The vertical singlet–triplet gap of methyl isocyanate, by partitioning

Methyl isocyanate, C₂H₃NO, has the SMILES CN=C=O, whose order numbers its heavy atoms. The conformer taken has these (x, y, z) in Å and their images under x → −x: C1 (0, 0.03, 0.91), N2 (0, −0.50, −0.43), C3 (0, −0.12, −1.57), O4 (0, 0.12, −2.73), H on C1 (−0.89, 0.64, 1.10), H on C1 (0, −0.80, 1.62). Ĥ is the Coulomb Hamiltonian of 22 electrons (8 more are frozen) in 13 orbitals: 5a′² 6a′² 7a′² 8a′² 9a′² 1a″² 10a′² 2a″² 11a′² 12a′² 3a″² of Hartree–Fock (RHF) in cc-pVDZ, and the lowest 2 of the 8 virtual combinations closest to the STO-3G space. Its rounded integrals define a finite-basis problem, not the continuum one. Energies are in mEh, with totals counted from E(RHF) = −206.806 Eh. The Fock levels are 5a′ −1441 (65% on O4), 6a′ −1267 (51% on N2), 7a′ −999 (40% on C1), 8a′ −735 (39% on O4), 9a′ −690 (47% on O4), 1a″ −653 (25% on C3), 10a′ −650, 2a″ −590 (32% on O4), 11a′ −581 (32% on O4), 12a′ −433 (54% on N2), 3a″ −415 (52% on N2), 13a′ 265 (55% on C3) and 4a″ 313 (56% on C3). Percentages are uncertified weights of orbitals on atoms and, below, of vectors in excitations i → a of the RHF determinant (only the largest are listed). The active orbitals are then relaxed to minimize the mean energy of the two states below (CASSCF), and keep their names.

Bound G = E(triplet) − E(singlet) between the lowest states of each spin in these orbitals (labels in Cs), from growing sets of perturbatively selected configurations. Bounds are rounded outwards. Widths are taken from the printed bounds; other table entries, intermediate steps and diagnostics use unrounded values.

As an exception, the bounds on G come from the printed bounds on the two energies. The Ritz bound U is rounded up.

Each set starts from the heaviest configuration in its spin's lowest state, as found by an untimed diagonalization. The kept configurations give a Ritz bound U, with residual r. Replacing Ĥ's block among the others by anything smaller gives a lower bound, as a small Schur complement. Two choices are a flat floor q, and a scaled diagonal U + κ(D − U), with D each configuration's mean energy. The best q and κ are found from that whole block, and proved by Cholesky factorizations. For small r, the scaled bound is usually about U − e₂/κ, where e₂ = Σr²/(D − U) is the second-order correction.

The singlet (1226 ¹A′ states) starts from RHF's occupations. Its largest second-order terms are 27.0 (12a′ 3a″ → 13a′ 4a″), 12.5 (3a″² → 4a″²) and 9.35 (12a′² → 13a′²). With a residual norm of 318.76 and q = 223, the flat bound is 116.49 − √(106.51² + 318.76²) ≈ −219.6.
kept | ms | U | ‖r‖ | q | flat bound | e₂ | κ | scaled bound | state that limits κ
1 | 550 | 10.0 | 319 | 223 | −219.6 | 96.1 | 0.36 | −169.0 | 46% 12a′ → 13a′
7 | 530 | −29.5 | 234 | 229 | −181.0 | 44.0 | 0.40 | −126.7 | 41% 12a′ → 13a′
23 | 520 | −51.8 | 179 | 259 | −155.9 | 20.6 | 0.48 | −95.5 | 47% 12a′ → 13a′
83 | 500 | −70.1 | 78.8 | 468 | −83.4 | 3.07 | 0.61 | −75.5 | 27% 1a″ 2a″ → 13a′²
229 | 540 | −72.98 | 33.1 | 877 | −74.28 | 0.426 | 0.66 | −73.68 | 12% 7a′ 1a″ 2a″ 11a′ → 13a′² 4a″²
552 | 1000 | −73.373 | 11.7 | 927 | −73.523 | 0.0437 | 0.67 | −73.443 | 19% 7a′² 10a′ 11a′ → 13a′² 4a″²
With 229 kept, the scaled bound is 0.26 under the uncertified −73.421, and the flat one 0.86. Plain U − e₂ is no bound: with 23 kept it gives −72.4, above that −73.421.

The triplet (1512 ³A″ states) starts from 3a″ → 13a′. Its largest second-order terms are 12.8 (1a″ 3a″ → 13a′ 4a″), 11.6 (2a″ → 13a′) and 9.12 (2a″ 3a″ → 13a′ 4a″). With a residual norm of 274.77 and q = 271, the flat bound is 262.29 − √(8.71² + 274.77²) ≈ −12.7.
kept | ms | U | ‖r‖ | q | flat bound | e₂ | κ | scaled bound | state that limits κ
1 | 1000 | 253.6 | 275 | 271 | −12.7 | 93.4 | 0.08 | 15.7 | 84% 12a′ → 4a″
6 | 950 | 226.6 | 251 | 271 | −13.1 | 61.6 | 0.18 | 49.7 | 81% 12a′ → 4a″
26 | 960 | 189.1 | 164 | 399 | 75.4 | 19.0 | 0.38 | 136.8 | 30% 10a′ → 4a″
96 | 890 | 171.5 | 60.5 | 514 | 158.1 | 2.03 | 0.49 | 167.0 | 17% 11a′ 12a′ → 13a′ 4a″
274 | 960 | 169.60 | 30.1 | 863 | 168.12 | 0.407 | 0.59 | 168.85 | 6.0% 10a′ 11a′ → 13a′ 4a″
682 | 1800 | 169.214 | 10.3 | 1065 | 169.080 | 0.0412 | 0.64 | 169.144 | 7.2% 7a′ 1a″ 10a′ 11a′ → 13a′² 4a″²
With 274 kept, the scaled bound is 0.32 under the uncertified 169.169, and the flat one 1.0. Plain U − e₂ is no bound: with 26 kept it gives 170.1, above that 169.169. Ignoring the signs outside the kept 274, as Gershgorin's discs do, would cut κ from 0.59 to −0.76.

Factorizations show that no other symmetry of either spin in this space falls below its bound. Row by row, with the better lower bound, G lies in [5.7, 422.6], [79.2, 353.3], [188.6, 284.6], [237.1, 247.0], [241.83, 243.28] and [242.517, 242.657]. The last is [6.5992, 6.6031] eV, with a width of 0.058% of the uncertified |G| = 242.6 mEh. In this space the singlet is lower, as row 1 is the first to show.

Varying N2–C3 (moving its two sides rigidly), with new orbitals and about 45% kept:
N2–C3 | singlet | energy | triplet | energy | G
1.00 Å | ¹A′, 94% RHF's occupations | [46.806, 46.847] | ³A′, 92% 12a′ → 13a′ | [334.040, 334.068] | [287.193, 287.262]
1.20 Å | ¹A′, 92% RHF's occupations | [−73.443, −73.373] | ³A″, 88% 3a″ → 13a′ | [169.144, 169.214] | [242.517, 242.657]
1.40 Å | ¹A′, 89% RHF's occupations | [−21.947, −21.851] | ³A″, 86% 3a″ → 13a′ | [158.734, 158.805] | [180.585, 180.752]
1.60 Å | ¹A′, 87% RHF's occupations | [62.36, 62.53] | ³A″, 85% 3a″ → 13a′ | [195.14, 195.26] | [132.61, 132.90]

So G falls at each step from 1.00 Å to 1.60 Å.